Weighted clusters for a compass-type model on the J₁–J₂ diamond lattice, K = (1, 1)

Spins 1/2 with Pauli matrices σ = (X, Y, Z) sit on the infinite J₁–J₂ diamond lattice. Its 3D cell has two sites (A1, A2), and A2(1,0,0) is A2 shifted by (1,0,0) cells. Each cell's 16 bonds form two symmetry classes:
class 1, K₁ = 1: x-bonds A1–A2, A1–A2(1,0,0), A1–A2(0,1,0), A1–A2(0,0,−1) (first neighbours, making a connected net)
class 2, K₂ = 1: y-bonds A1–A1(1,0,0), A1–A1(0,1,0), A1–A1(0,0,1), A1–A1(1,−1,0), A1–A1(1,0,1), A1–A1(0,1,1); z-bonds A2–A2(1,0,0), A2–A2(0,1,0), A2–A2(0,0,1), A2–A2(1,−1,0), A2–A2(1,0,1), A2–A2(0,1,1) (second neighbours, making separate nets)
H = Σ K σᵞᵢσᵞⱼ counts each bond once. Here γ is the bond's own axis. Bound the ground-state energy per site, e.

Bounds are rounded outwards (lower ones down, upper ones up). Unless stated otherwise, gaps and percentages come from the printed numbers.

Let k₁, k₂ be the means of ⟨σᵞσᵞ⟩ over each class. Then e = 2k₁ + 6k₂. A symmetry that permutes the bonds' axes permutes X, Y and Z with them, by a rotation that includes time reversal if the permutation is odd. A site's half of its bonds splits by axis into anticommuting sums, with norms (2, 6) at A1. Their squares add, so e ≥ −√(2² + 6²) ≥ −6.3246.

Any state bounds e from above. These repeat a unit along the given cell vectors, perhaps with commuting or disjoint gates on top, so that interval arithmetic can evaluate them on the infinite lattice.
optimized unit | repeated by | e ≤
two unentangled spins | (1,0,0) (0,1,0) (0,0,1) | −2 + 10⁻⁶
two spins with 16 commuting gates exp(−iθSᶻSᶻ), one a bond, in local axes | (1,0,0) (0,1,0) (0,0,1) | −2.2493
one 16-site cluster | (2,−1,0) (1,0,2) (0,2,0) | −2.1141
one 16-site cluster joined by four 4-site gates | (2,−1,0) (1,0,2) (0,2,0) | −2.1889

For Anderson's cluster bound, spread one cell's total couplings, 4 for k₁ and 12 for k₂, over the matching terms in a cluster, to make an operator W. Averaged over its symmetry copies, ⟨W⟩ = 2e in the ground state, so e ≥ λ/2 for its lowest eigenvalue λ. The weights can be tuned, and other terms added with weights that cancel over equivalent places, since neither changes that average. These are six of 50 clusters tried with tuned weights, each the best trade-off of bound and simplicity in its size range, except V, picked as a weaker contrast:
I, A1 with four of its 16 neighbours: A1, A2, A2(1,0,0), A2(0,1,0), A2(0,0,−1)
II, a triangle with four of its 30 neighbours: A1, A2, A1(0,0,1), A1(−1,0,0), A1(0,−1,0), A1(1,0,1), A1(0,1,1)
III, a class-2 tetrahedron with four of its 34 neighbours and one further site: A1, A1(1,0,0), A1(0,1,0), A1(0,0,−1), A2, A2(1,1,0), A2(1,0,−1), A2(0,1,−1), A2(1,1,−1)
IV, a triangle with eight of its 30 neighbours: A1, A2, A1(0,0,1), A1(1,0,1), A1(0,1,1), A2(0,0,1), A2(0,0,−1), A2(1,0,0), A2(0,1,0), A2(1,0,1), A2(0,1,1)
V, a class-2 triangle with seven of its 32 neighbours and one further site: A1, A1(1,0,0), A1(1,0,1), A2(1,0,0), A1(0,1,0), A1(0,1,1), A1(1,1,1), A1(0,2,1), A1(0,0,1), A1(0,0,−1), A1(2,0,1)
VI, a triangle with ten of its 30 neighbours and one further site: A1, A2, A1(0,0,1), A1(1,0,1), A1(0,1,1), A2(1,1,1), A1(−1,0,0), A1(0,−1,0), A2(0,0,1), A2(0,0,−1), A2(1,0,0), A2(0,1,0), A2(1,0,1), A2(0,1,1)

The table has certified lower bounds on e, with the number of free weights in brackets. The gap is from a row's best bound to the best trial state's energy, relative to that energy's magnitude, 2.2493.
cluster | sites | bonds by class | equal weights | tuned weights | added pair terms | added four-site terms | gap | seconds
I | 5 | 4+6 | −3.0283 | none free | −3.0283 (1) | none free | 35% | 0.1
II | 7 | 4+11 | −3.2889 | −2.9069 (5) | −2.7774 (17) | −2.7603 (50) | 23% | 0.8
III | 9 | 7+12 | −2.8524 | −2.8356 (4) | −2.8345 (22) | not run | 26% | 1
IV | 11 | 12+20 | −2.8467 | −2.7091 (10) | −2.5950 (42) | not run | 15% | 6
V | 11 | 3+24 | −3.3082 | −2.8271 (5) | −2.7797 (30) | not run | 24% | 18
VI | 14 | 16+29 | −2.7141 | −2.6233 (15) | −2.5438 (82)* | not run | 13% | 72
A * marks a search that stopped early. On VI, tuned weights close 20% of the gap from −2.7141 and added pair terms 17%.

Number the sites of VI from 1 to 14. Each row's terms share its weight evenly.
for | terms | equal weight | mean in a ground state of that W | tuned weight
k₁ | 1–2, 2–3 | 0.5 | −0.724 | 1.27
k₁ | 1–10, 3–9 | 0.5 | −0.717 | 0.13
k₁ | 1–11, 1–12, 3–13, 3–14 | 1 | −0.675 | 1.47
k₁ | 2–7, 2–8 | 0.5 | −0.735 | 0.56
k₁ | 4–6, 5–6 | 0.5 | −0.734 | 0
k₁ | 4–11, 4–13, 5–12, 5–14 | 1 | −0.709 | 0.57
k₂ | 1–3 | 12/29 | 0.179 | 1.08
k₂ | 1–4, 1–5, 3–4, 3–5 | 48/29 | −0.302 | 1.98
k₂ | 1–7, 1–8, 3–7, 3–8 | 48/29 | −0.333 | 1.85
k₂ | 2–9, 2–10 | 24/29 | −0.160 | 0.96
k₂ | 2–11, 2–12, 2–13, 2–14 | 48/29 | −0.158 | 2.63
k₂ | 4–5 | 12/29 | 0.032 | 0.34
k₂ | 6–11, 6–12, 6–13, 6–14 | 48/29 | −0.244 | 0.45
k₂ | 7–8 | 12/29 | −0.013 | 0.31
k₂ | 9–13, 9–14, 10–11, 10–12 | 48/29 | −0.285 | 1.17
k₂ | 11–12, 13–14 | 24/29 | −0.152 | 0.76
k₂ | 11–13, 12–14 | 24/29 | −0.272 | 0.47
Equal weights let k₂ be −0.333 on 1–7 but 0.179 on the equivalent 1–3. Tuning gives these two terms the weights 0.46 and 1.1, and both means become −0.185 in a mixture of the tuned W's lowest states. With these rounded weights, interval Cholesky factorization proves W ≥ −5.2468, so e ≥ −2.6234. The table's −2.6233 comes from a separate certificate, with the weights tuned to seven decimals.

That optimum still tells apart operators that the lattice makes equivalent. Added terms equalize the sets (a), (b) and (c) in turn, each the best of up to four tried, using 22 of the 67 further free weights.
set | added terms | mean just before its turn | weight
(a) | Z₁Z₃ | 0.331 | 1.04
(a) | Z₁Z₄, Z₁Z₅, Z₃Z₄, Z₃Z₅ | 0.200 | −0.57
(a) | Z₁Z₇, Z₃Z₇, Z₁Z₈, Z₃Z₈ | 0.201 | −0.48
(a) | Y₂Y₉, Y₂Y₁₀ | 0.194 | −0.11
(a) | Y₂Y₁₁, Y₂Y₁₂, Y₂Y₁₃, Y₂Y₁₄ | 0.213 | 0.09
(a) | Z₄Z₅ | 0.324 | 0.12
(a) | Y₆Y₁₁, Y₆Y₁₂, Y₆Y₁₃, Y₆Y₁₄ | 0.170 | −0.31
(a) | Z₇Z₈ | 0.323 | 0.12
(a) | Y₉Y₁₃, Y₉Y₁₄, Y₁₀Y₁₁, Y₁₀Y₁₂ | 0.252 | 0.05
(a) | Y₁₁Y₁₂, Y₁₃Y₁₄ | 0.248 | 0.35
(a) | Y₁₁Y₁₃, Y₁₂Y₁₄ | 0.131 | −0.3
(b) | Y₂Y₆ | −0.015 | 0.08
(b) | Z₅Z₇, Z₄Z₈ | −0.121 | −0.01
(b) | Y₁₂Y₁₃, Y₁₁Y₁₄ | −0.081 | −0.07
(c) | X₁X₃ | 0.739 | −0.56
(c) | X₁X₄, X₁X₅, X₃X₄, X₃X₅ | 0.778 | 0.33
(c) | X₁X₇, X₃X₇, X₁X₈, X₃X₈ | 0.790 | 0.52
(c) | X₂X₉, X₂X₁₀ | 0.762 | −0.02
(c) | X₂X₁₁, X₂X₁₂, X₂X₁₃, X₂X₁₄ | 0.746 | −0.19
(c) | X₄X₅ | 0.760 | −0.1
(c) | X₆X₁₁, X₆X₁₂, X₆X₁₃, X₆X₁₄ | 0.745 | −0.07
(c) | X₇X₈ | 0.768 | −0.02
(c) | X₉X₁₃, X₉X₁₄, X₁₀X₁₁, X₁₀X₁₂ | 0.773 | 0.26
(c) | X₁₁X₁₂, X₁₃X₁₄ | 0.740 | −0.08
(c) | X₁₁X₁₃, X₁₂X₁₄ | 0.736 | −0.07
The 17 earlier weights are now 1.43, 0.29, 1.18, 0.73, 0, 0.37, 1.51, 1.73, 1.86, 1.01, 2.86, 0.26, 0, 0.29, 1.39, 1.04, 0.05. With this rounding, W ≥ −5.1078, so e ≥ −2.5539, a gain of 0.0695. With unrounded weights, the three steps bring 83%, 3% and 14% of the gain. The table's −2.5438 comes from a separate certificate, with all 82 free weights tuned to seven decimals.

The best lower bound is the table's entry for VI with added pair terms, whose certificate isn't printed. So −2.5438 ≤ e ≤ −2.2493, which is 0.2493 to 0.5438 below the unentangled state's −2.
uncertified mean | optimum of cluster VI | best trial state | difference × coefficient in e
k₁ | −0.7492 | −0.9169 | −0.3354
k₂ | −0.1732 | −0.0693 | 0.6234
The last column adds up to 0.2880, which differs from cluster VI's gap of 0.2945 as its optimum's means are only approximate.

Retuning cluster IV, without added terms, at other values of K₂ gives these bounds, beside its uncertified means:
K₂ | e ≥ | k₁ | k₂
0.25 | −2.0580 | −0.97 | −0.07
0.5 | −2.2103 | −0.92 | −0.13
0.75 | −2.4314 | −0.84 | −0.17
1.25 | −3.0398 | −0.63 | −0.24
1.5 | −3.4197 | −0.51 | −0.27
2 | −4.2806 | −0.33 | −0.30
Used as a trial state at another K₂, the original ground state has energy e + (6k₂)(K₂ − 1), which can't be below that row's bound. Since e ≤ −2.2493, K₂ = 2 gives k₂ ≥ (−4.2806 + 2.2493)/6 ≥ −0.339 and K₂ = 0.25 gives k₂ ≤ (−2.0580 + 2.2493)/(−4.5) ≤ −0.042.